Three spin-½ fermions on a ring with two barriers

Three spin-½ fermions (ħ = m = 1) move in the continuum on a ring of circumference 10, with −5 ≤ x ≤ 5, in the potential v(x) = 0.5χ[−1.5, −0.5] + 0.2χ[0.75, 1.25], where χ is 1 on its interval and 0 elsewhere. They have the Rydberg-dressed repulsion w(r) = 0.5/[1 + r⁶] along the chord r = (10/π)|sin(πΔx/10)|. E is the lowest doublet without flux. What does a flux Φ of half a quantum do?

Bounds, including those on one-particle levels, are rounded outwards (lower ones down, upper ones up). Gaps come from the printed numbers.

The lowest one-particle levels are:
Φ | orbital | free wavenumber | energy to first order in v | certified at least
0 | 1 | 0 | 0 + 0.0600 | 0.0358
0 | 2, 3 | ±(1/5)π | 0.1974 + 0.0600 ± 0.0392 | 0.2165, 0.2953
0 | 4, 5 | ±(2/5)π | 0.7896 + 0.0600 ± 0.0417 | 0.8080, 0.8930
½ | 1, 2 | ±(1/10)π | 0.0493 + 0.0600 ± 0.0531 | 0.0552, 0.1358
½ | 3, 4 | ±(3/10)π | 0.4441 + 0.0600 ± 0.0356 | 0.4691, 0.5398
Dropping w gives E ≥ 2 × 0.0358 + 0.2165 = 0.2881.

A preliminary trial state gives E ≤ 0.5. Bazley's inequality w ≥ P[P(w + c)⁻¹P]⁻¹P − c holds for any projection P and shift c > 0. If P keeps the orbital products with energy under the cutoff 0.5 + 3c, all others stay at or above 0.5, and a finite matrix gives the bound. Projected singly, the pairs in the orbitals (1,1,2), even or odd under exchange, would trade means for harmonic means:
pair | number | ⟨w⟩ | 1/⟨1/(w + 0.15)⟩ − 0.15
(1,1) even | 1 | 0.130 | 0.052
(1,2) odd | 1.5 | 0.111 − 0.099 ≈ 0.012 | 0.006
(1,2) even | 0.5 | 0.111 + 0.099 ≈ 0.210 | 0.101
First order is about 0.2881 + 0.130 + 1.5 × 0.012 + 0.5 × 0.210 ≈ 0.541. The cutoff 0.95 keeps nine doublets and gives 0.422. The best trial state's main configurations in the first eight orbitals have these uncertified weights.
orbitals | energy | in that matrix's lowest state | in the best trial state
(1,1,2) | 2 × 0.0358 + 0.2165 = 0.2881 | 0.9760 | 0.9189
(1,2,3) | 0.0358 + 0.2165 + 0.2953 = 0.5476 | 0.0124 | 0.0301
(2,3,3) | 0.2165 + 2 × 0.2953 = 0.8071 | 0.0098 | 0.0227
(1,2,5) | 0.0358 + 0.2165 + 0.8930 = 1.1453 | left out | 0.0072
(1,3,4) | 0.0358 + 0.2953 + 0.8080 = 1.1391 | left out | 0.0071
(1,1,4) | 2 × 0.0358 + 0.8080 = 0.8796 | 0.0010 | 0.0026
(1,1,3) | 2 × 0.0358 + 0.2953 = 0.3669 | 0.0005 | 0.0024
all others | – | 0.0003 | 0.0090

Rayleigh–Ritz gives upper bounds, and gaps are relative to w's effect, 0.202.
c | cutoff | states | lower | upper | gap | time
0.15 | 0.95 | 9 | 0.422 | 0.516 | 47% | 40 ms
0.3 | 1.4 | 23 | 0.461 | 0.500 | 19% | 40 ms
0.7 | 2.6 | 58 | 0.482 | 0.494 | 5.9% | 50 ms
1.5 | 5 | 159 | 0.4893 | 0.4911 | 0.89% | 70 ms
3 | 9.5 | 450 | 0.49035 | 0.49065 | 0.15% | 0.17 s
7 | 21.5 | 1565 | 0.490550 | 0.490599 | 0.024% | 2.0 s
So 0.490550 ≤ E ≤ 0.490599. The trial state has ⟨Σw⟩ ≈ 0.157 and largest natural occupations 1.917, 0.991, 0.071, 0.013.

The same method encloses the other states.
state | bound without w | main orbitals and weight | lower | upper | minus E
lowest quartet at Φ = 0 | 0.5476 | (1,2,3), over 99% | 0.604147 | 0.604162 | [0.113548, 0.113612]
lowest doublet at Φ = ½ | 0.2462 | (1,1,2), 93% | 0.448190 | 0.448238 | [−0.042409, −0.042312]
lowest quartet at Φ = ½ | 0.6601 | (1,2,3), over 99% | 0.715003 | 0.715017 | [0.224404, 0.224467]
The flux lowers the ground state by between 0.042312 and 0.042409. The ground state is a doublet at both fluxes.

Other repulsions give:
w | ground state at Φ = 0 | at Φ = ½ | shift
0.05/[1 + r⁶] | doublet [0.31306, 0.31308] | doublet [0.27098, 0.27100] | [−0.04210, −0.04206]
0.125/[1 + r⁶] | doublet [0.34816, 0.34820] | doublet [0.30599, 0.30602] | [−0.04221, −0.04214]
0.25/[1 + r⁶] | doublet [0.40143, 0.40153] | doublet [0.35917, 0.35927] | [−0.04236, −0.04216]
0.75/[1 + r⁶] | doublet [0.55984, 0.56040] | doublet [0.51730, 0.51786] | [−0.04310, −0.04198]